Charge transfer with four strictly correlated electrons on 7 sites of a square lattice

A finite lattice model has four electrons, at most one per site. The sites are A (0,0), B (1,0), C (4,0), D (3,1), E (5,1), F (4,2), G (5,2):

  A B     C
        D   E
          F G

The screened pair energy 100 exp(−r/3)/r is rounded to w = 72, 44, 26, 21, 12, 11, 8, 7, 6, 5, 4, 3 at squared distances r² = 1, 2, 4, 5, 9, 10, 13, 16, 17, 20, 26, 29. For 0 ≤ x ≤ 0.6 the mean occupations are ρ = A 0.1 + x, B 0.2 + x, C 0.4 + x, D 1 − x, E 0.7 − x, F 0.7, G 0.9 − x. A plan is a mixture of configurations (lists of occupied sites) with these means, and V(x) is the least mean repulsion of any plan.

The pair energies are
   B  C  D  E  F  G
A 72  7 11  4  5  3
B    12 21  6  8  5
C       44 44 26 21
D          26 44 21
E             44 72
F                72

Lower bounds. For a potential u on the sites, let c be the least of repulsion minus summed u over the 35 configurations. Averaging over a plan gives V(x) ≥ c + Σ u_i ρ_i(x), a line of slope u_A + u_B + u_C − u_D − u_E − u_G. Each u below is optimal at the stated x, and a configuration that attains c is in brackets.
1. At x = 0, u = (0, 14, 91, 99, 142, 142, 145) has c = 134 − 383 = −249 (ADEF) and Σuρ = 467.5 − 281x, so V ≥ 218.5 − 281x.
2. At x = 0.6, u = (0, 17, 15, 24, 10, 44, 14) has c = 130 − 76 = 54 (ABCF) and Σuρ = 83.8 − 16x, so V ≥ 137.8 − 16x.
3. Lines 1 and 2 cross at x ≈ 0.30, where u = (0, 15, 90, 99, 87, 121, 91) has c = 137 − 310 = −173 (ACDF) and Σuρ = 365.5 − 172x, so V ≥ 192.5 − 172x.
4. Lines 1 and 3 cross at x ≈ 0.24, where u = (0, 15, 90, 99, 119, 121, 123) has c = 107 − 312 = −205 (ACDG) and Σuρ = 416.7 − 236x, so V ≥ 211.7 − 236x.
5. Lines 2 and 3 cross at x ≈ 0.35, where u = (0, 15, 13, 22, 10, 44, 14) has c = 130 − 72 = 58 (ABCF) and Σuρ = 80.6 − 18x, so V ≥ 138.6 − 18x.
6. Lines 1 and 4 cross at x ≈ 0.15, where u = (0, 14, 90, 98, 120, 121, 124) has c = 107 − 312 = −205 (ACDG) and Σuρ = 417.1 − 238x, so V ≥ 212.1 − 238x.
7. Lines 1 and 6 cross at x ≈ 0.15, where u = (0, 14, 90, 98, 141, 142, 145) has c = 134 − 381 = −247 (ADEF) and Σuρ = 465.4 − 280x, so V ≥ 218.4 − 280x.

Upper bounds. At both ends, and wherever the highest line changes, a plan attains it:
x = 0: 0.3 CDFG + 0.3 DEFG + 0.2 BDEG + 0.1 ADEF + 0.1 CDEG costs 0.3·228 + 0.3·279 + 0.2·151 + 0.1·134 + 0.1·228 = 218.5.
Lines 1 and 7, x = 0.1: 0.4 CDFG + 0.2 BDEG + 0.1 ADEF + 0.1 ADEG + 0.1 BCEF + 0.1 DEFG costs 0.4·228 + 0.2·151 + 0.1·134 + 0.1·137 + 0.1·140 + 0.1·279 = 190.4.
Lines 7 and 6, x = 6.3/42 = 0.15: 0.4 CDFG + 0.2 BDEG + 0.15 ADEF + 0.1 ADEG + 0.1 BCEF + 0.05 BCFG costs 0.4·228 + 0.2·151 + 0.15·134 + 0.1·137 + 0.1·140 + 0.05·144 = 176.4.
Lines 6 and 4, x = 0.4/2 = 0.2: 0.3 CDFG + 0.2 ADEF + 0.2 BDEG + 0.1 ACDG + 0.1 BCEF + 0.1 BCFG costs 0.3·228 + 0.2·134 + 0.2·151 + 0.1·107 + 0.1·140 + 0.1·144 = 164.5.
Lines 4 and 3, x = 19.2/64 = 0.3: 0.3 ACDG + 0.2 BCFG + 0.2 BDEF + 0.1 ADEF + 0.1 BCEF + 0.1 CDFG costs 0.3·107 + 0.2·144 + 0.2·149 + 0.1·134 + 0.1·140 + 0.1·228 = 140.9.
Lines 3 and 5, x = 53.9/154 = 0.35: 0.3 ACDG + 0.25 BCFG + 0.2 BDEF + 0.1 ACDF + 0.1 BCEF + 0.05 ADEF costs 0.3·107 + 0.25·144 + 0.2·149 + 0.1·137 + 0.1·140 + 0.05·134 = 132.3.
Lines 5 and 2, x = 0.8/2 = 0.4: 0.3 ACDG + 0.2 BCFG + 0.2 BDEF + 0.1 ABCF + 0.1 ACDF + 0.1 BCEF costs 0.3·107 + 0.2·144 + 0.2·149 + 0.1·130 + 0.1·137 + 0.1·140 = 131.4.
x = 0.6: 0.5 ABCF + 0.2 BCDG + 0.1 ACDF + 0.1 ACDG + 0.1 BCEF costs 0.5·130 + 0.2·124 + 0.1·137 + 0.1·107 + 0.1·140 = 128.2.
Mixing neighbouring plans attains it in between, so V is exact throughout. Its greatest sag below its end-to-end chord is 33.53, and relative to that the largest gap was 21% with 2 lines, 12% with 3, 0.29% with 4 or 5 and 0.15% with 6.

At a kink two potentials are optimal, so their difference stops a combination of counts n from fluctuating:
x | slope | in every optimal plan
0.1 | −281 → −280 | n(CDE) = 2
0.15 | −280 → −238 | n(EFG) = 2
0.2 | −238 → −236 | n(BD) − n(EG) = 0
0.3 | −236 → −172 | n(EG) = 1
0.35 | −172 → −18 | n(AB) = 1
0.4 | −18 → −16 | n(BCD) = 2
For any bias b between −172 and −18, V(x) − bx is least at x = 0.35.